Random isotopes in a harmonic fluorite lattice AB₂: the zero-point energy

Atoms of mass 1 (A) and 2 (B) on an infinite fluorite lattice AB₂ move in three dimensions. A spring along the unit vector d costs ½K(d·(x_i − x_j))², with K = 2 to first neighbours (8/3 springs per atom) and K = 1 to second neighbours (B–B only, 2 springs per atom). Independently, with probability 3/4, each A atom has its mass multiplied by 4.
Bound the quantum ground-state energy per atom, e, with ħ = 1.

Bounds and ranges, including those in percent, are rounded outwards (lower ends down, upper ends up). Gaps and other percentages come from the printed bounds.

Let ξ = 1 or 1/4 be the factor on an A atom's inverse mass, so that ξ_k = ⟨ξᵏ⟩ = 7/16, 19/64, 67/256, 259/1024. With D the force-constant matrix in mass-weighted coordinates, e = ½ tr √D per atom. This is 2.539005 to 2.540018 if every ξ = 1, and 1.996396 to 1.997170 if every ξ = 1/4. It is jointly concave in the ξ's and, as a trace norm, jointly convex in their square roots. By Jensen's inequality, the uniform crystal with ξ = 7/16 gives e ≤ 2.16938, and that with ξ = 25/64 = ⟨√ξ⟩² gives e ≥ 2.12944. With Φ the force constants, D has the spectrum of D′ = √Φ M⁻¹ √Φ, which is linear in the ξ's. Raising one ξ lowers D′^(−1/2), and with it the slope of e in any other, so e is also concave in the probability. Two pure domains thus give e ≥ 1/4 × 2.539005 + 3/4 × 1.996396 ≥ 2.13204.

At most μ₀ = 3 modes per atom can have ω > 0. The moments μ_k = tr Dᵏ per atom are sums over closed walks on the atoms. Staying has the matrix weight Σ K ddᵀ/m, and stepping along a spring −K ddᵀ/m. Using one A atom j times brings a factor ξ_j:
μ₁ = 14/3 + (16/3)ξ₁ = 7
μ₂ = 107/9 + (32/3)ξ₁ + (256/9)ξ₂ = 25
μ₃ = 875/27 + 40ξ₁ + (256/3)ξ₂ + (4096/27)ξ₃ = 2069/18
μ₄ = 30035/324 + (3872/27)ξ₁ + (1024/3)ξ₂ + (640/81)ξ₁² + (16384/27)ξ₃ + (65536/81)ξ₄ = 201445/324

Now 2e sums ω over the modes, and μ_k sums ω²ᵏ. By Hölder's inequality, e ≤ ½√(μ₀μ₁) ≤ 2.2913 and e ≥ ½√(μ₁³/μ₂) ≥ 1.8520. Polynomials that are nonnegative for ω ≥ 0 and have no odd power beyond ω, summed over the modes, do better:
(ω − 1)²(ω − 2.5)²(ω² + 7ω + 14.75) = ω⁶ − 17ω⁴ + 138.1875ω² − 214.375ω + 92.1875 ≥ 0, so 428.75e ≤ 92.1875μ₀ + 138.1875μ₁ − 17μ₂ + μ₃, or e ≤ 2.1781.
ω(ω − 1.5)²(ω − 2.5)²(316ω³ + 2528ω² + 7201ω + 7680) = 316ω⁸ − 5597ω⁶ + 36387.25ω⁴ − 129135.9375ω² + 108000ω ≥ 0, so 216000e ≥ 129135.9375μ₁ − 36387.25μ₂ + 5597μ₃ − 316μ₄, or e ≥ 2.0423.

Such polynomials with n double roots need the moments up to μ_2n, and the best roots are Gauss nodes. The moments are exact, from an expansion in the fluctuations of ξ with the listed number of terms.
n | μ_2n/μ_(2n−1) | terms | e ≥ | e ≤ | gap/upper bound | seconds from n − 1 to n
2 | 5.41 | 1934 | 2.043 | 2.168 | 5.8% | 0.01
3 | 6.30 | 11138 | 2.102 | 2.141 | 1.8% | 0.06
4 | 6.59 | 53974 | 2.1185 | 2.1355 | 0.80% | 0.3
5 | 6.67 | 245284 | 2.1260 | 2.1344 | 0.39% | 1
6 | 6.70 | 1071316 | 2.12949 | 2.13358 | 0.19% | 5
The moments haven't caught up with the lower bound from uniform crystals, and 2.13204 ≤ e ≤ 2.13358.

The random mixture lies at most 0.072% above two pure domains. At other probabilities, with n = 5 or the domains for the lower bound:
probability | μ₁ | μ₂ | e ≥ | e ≤ | excess over domains
0.1 | 9.6 | 713/15 | 2.48474 (domains) | 2.48663 | at most 0.076%
0.25 | 9 | 127/3 | 2.40335 (domains) | 2.40537 | at most 0.084%
0.5 | 8 | 101/3 | 2.26770 (domains) | 2.26990 | at most 0.097%
0.9 | 6.4 | 19.8 | 2.05065 (domains) | 2.05275 | at most 0.11%